4 fermions (2 up, 2 down) with linear forces in 2D

In the 2D continuum (ħ = 1), 4 fermions (2 up, 2 down) have H = Σ pᵢ²/2 + Σ rᵢⱼ, with 6 pairs. Bound the lowest energy E at zero total momentum.

Final and intermediate bounds are rounded outwards (lower ones down, upper ones up), with their coefficients rounded in the safe direction. Gaps come from the printed numbers.

1. Hall and Post's identity. At zero total momentum Σ pᵢ² = Σ (pᵢ − pⱼ)²/4, so H is 1/2 of a sum over pairs of h = −∇² + 2r. Total spin at least 0 makes at least 3·4·2/8 = 3 of the 6 pairs triplets on average, and those are odd in r. Odd levels lie higher, so that least number is the worst case.

2. A Coulomb envelope. Positive powers of r are convex in 1/r, so they lie above their tangents, and −∇² − g/r ≥ −g²/(2ℓ + 1)² at angular momentum ℓ.
Touching at r = 0.63, h ≥ −∇² + 2.52 − 0.7938/r ≥ 2.52 − 0.7938²/1 ≥ 1.8898 for even pairs.
Touching at r = 1.3, h ≥ −∇² + 5.2 − 3.38/r ≥ 5.2 − 3.38²/9 ≥ 3.9306 for odd pairs.
So E ≥ (3/2)·1.8898 + (3/2)·3.9306 ≥ 8.730.

3. Local energies. If φu > 0 and Q = r(h − ε)(φu)/φ ≥ 0, then h ≥ ε at that angular momentum, by Barta's inequality. The polynomial u is the series solution of Q = 0, cut off and rounded down.
Even pairs are lowest at ℓ = 0.
ε = 2.3, φ = exp(−1.3r): Q = −ru″ − (1 − 2.6r)u′ + (1.3 − 3.99r + 2r²)u.
Then u = 1 + 1.3r gives Q ≥ 1.08r − 3.19r² + 2.6r³ ≥ 0, as 3.19² ≤ 4·1.08·2.6.
ε = 2.60, φ = exp(−2r): Q = −ru″ − (1 − 4r)u′ + (2 − 6.6r + 2r²)u.
Then u = 1 + 2r + 1.35r² gives Q ≥ 2.3r² − 4.91r³ + 2.7r⁴ ≥ 0, as 4.91² ≤ 4·2.3·2.7.
ε = 2.69, φ = exp(−2.5r): Q = −ru″ − (1 − 5r)u′ + (2.5 − 8.94r + 2r²)u.
Then u = 1 + 2.5r + 2.452r² + 1.144r³ gives Q ≥ 0.002r + 0.004r² + 3.0991r³ − 5.3234r⁴ + 2.288r⁵ ≥ 0, as 5.3234² ≤ 4·3.0991·2.288.
Odd pairs are lowest at ℓ = 1.
ε = 4.1, φ = r·exp(−1.5r): Q = −ru″ − (3 − 3r)u′ + (4.5 − 6.35r + 2r²)u.
Then u = 1 + 1.5r gives Q ≥ 4.9r − 7.53r² + 3r³ ≥ 0, as 7.53² ≤ 4·4.9·3.
ε = 4.28, φ = r·exp(−2r): Q = −ru″ − (3 − 4r)u′ + (6 − 8.28r + 2r²)u.
Then u = 1 + 2r + 1.46r² gives Q ≥ 0.04r + 5.88r² − 8.089r³ + 2.92r⁴ ≥ 0, as 8.089² ≤ 4·5.88·2.92.
ε = 4.40, φ = r·exp(−2.4r): Q = −ru″ − (3 − 4.8r)u′ + (7.2 − 10.16r + 2r²)u.
Then u = 1 + 2.4r + 2.33r² + 1.11r³ gives Q ≥ 0.11r² + 5.103r³ − 6.618r⁴ + 2.22r⁵ ≥ 0, as 6.618² ≤ 4·5.103·2.22.
The first polynomials give E ≥ (3/2)·2.3 + (3/2)·4.1 = 9.6, and the last E ≥ (3/2)·2.69 + (3/2)·4.40 = 10.635.

4. A trial state. Fill the unit oscillator's orbitals, labelled by right and left circular quanta: (0,0) (1,0) for both spins. The pair distribution follows from the form factors ⟨a|e^(ik·r)|b⟩, quoted without e^(−x/2), where x = k²/2. Each mode contributes the Laguerre polynomial Lₙ(y) on the diagonal, and the squared modulus (m!/n!)y^(n−m)[Lₘ^(n−m)(y)]² between m < n quanta, with y = x/2. The squared form factors between different orbitals are x/2 for (0,0)(1,0).
The diagonal form factors sum to 4 − x, whose square is 16 − 8x + x².
Exchange removes the sum of all squared moduli, 2 + x²/4 (each spin).
Halving the rest, Σ⟨e^(ik·rᵢⱼ)⟩ = (6 − 4x + x²/4)e^(−x). By Fourier transformation, xʲe^(−x) adds to ⟨rˢ⟩ the Gaussian's value times (−s/2)(1 − s/2)…(j − 1 − s/2).
In Σ⟨rᵢⱼ⟩ the powers of x count as 1, −1/2, −1/4 times √(π/2), which gives (6 + 2 − 1/16)·√(π/2) ≤ 9.9482.
No particle can lose a quantum, so the centre of mass is in its ground state, and the relative motion has the oscillator energy 2 + 3 = 5, half of it kinetic.

5. The upper bound. Stretching that state by t gives ⟨H⟩ ≤ 5/(2t²) + 9.9482t. At t = 0.8, E ≤ 11.865.

Result: 10.635 ≤ E ≤ 11.865. Relative to the trial state's kinetic energy, (5/2)/0.8² ≈ 3.91, the gaps are 80.2% (Coulomb envelope), 57.9% (first polynomial) and 31.5% (last polynomial). The pair's numerical solution, which guided each ε, would give 10.975 (uncertified).

Second case. 4 bosons have H = Σ pᵢ²/2 + Σ rᵢⱼ, with 6 pairs.

1. Hall and Post's identity. At zero total momentum Σ pᵢ² = Σ (pᵢ − pⱼ)²/4, so H is 1/2 of a sum over pairs of h = −∇² + 2r.

2. A Coulomb envelope.
Touching at r = 0.63, h ≥ −∇² + 2.52 − 0.7938/r ≥ 2.52 − 0.7938²/1 ≥ 1.8898.
So E ≥ 3·1.8898 ≥ 5.669.

3. Local energies.
ε = 2.3, φ = exp(−1.3r): Q = −ru″ − (1 − 2.6r)u′ + (1.3 − 3.99r + 2r²)u.
Then u = 1 + 1.3r gives Q ≥ 1.08r − 3.19r² + 2.6r³ ≥ 0, as 3.19² ≤ 4·1.08·2.6.
ε = 2.60, φ = exp(−2r): Q = −ru″ − (1 − 4r)u′ + (2 − 6.6r + 2r²)u.
Then u = 1 + 2r + 1.35r² gives Q ≥ 2.3r² − 4.91r³ + 2.7r⁴ ≥ 0, as 4.91² ≤ 4·2.3·2.7.
ε = 2.69, φ = exp(−2.5r): Q = −ru″ − (1 − 5r)u′ + (2.5 − 8.94r + 2r²)u.
Then u = 1 + 2.5r + 2.452r² + 1.144r³ gives Q ≥ 0.002r + 0.004r² + 3.0991r³ − 5.3234r⁴ + 2.288r⁵ ≥ 0, as 5.3234² ≤ 4·3.0991·2.288.
ε = 2.72, φ = exp(−2.8r): Q = −ru″ − (1 − 5.6r)u′ + (2.8 − 10.56r + 2r²)u.
Then u = 1 + 2.8r + 3.24r² + 1.976r³ + 0.6322r⁴ gives Q ≥ 0.008r² + 1.5448r⁴ − 2.7241r⁵ + 1.2644r⁶ ≥ 0, as 2.7241² ≤ 4·1.5448·1.2644.
The first polynomial gives E ≥ 3·2.3 = 6.9, and the last E ≥ 3·2.72 = 8.16.

4. A trial state. With all 4 in exp(−r²/2), the relative motion has the oscillator energy 3, half of it kinetic, and Σ⟨rᵢⱼ⟩ = 6·√(π/2) ≤ 7.5199.

5. The upper bound. Stretching that state by t gives ⟨H⟩ ≤ 3/(2t²) + 7.5199t. At t = 0.74, E ≤ 8.304.

Result: 8.16 ≤ E ≤ 8.304. Relative to the trial state's kinetic energy, (3/2)/0.74² ≈ 2.74, the gaps are 96.2% (Coulomb envelope), 51.2% (first polynomial) and 5.3% (last polynomial). The pair's numerical solution would give 8.273 (uncertified).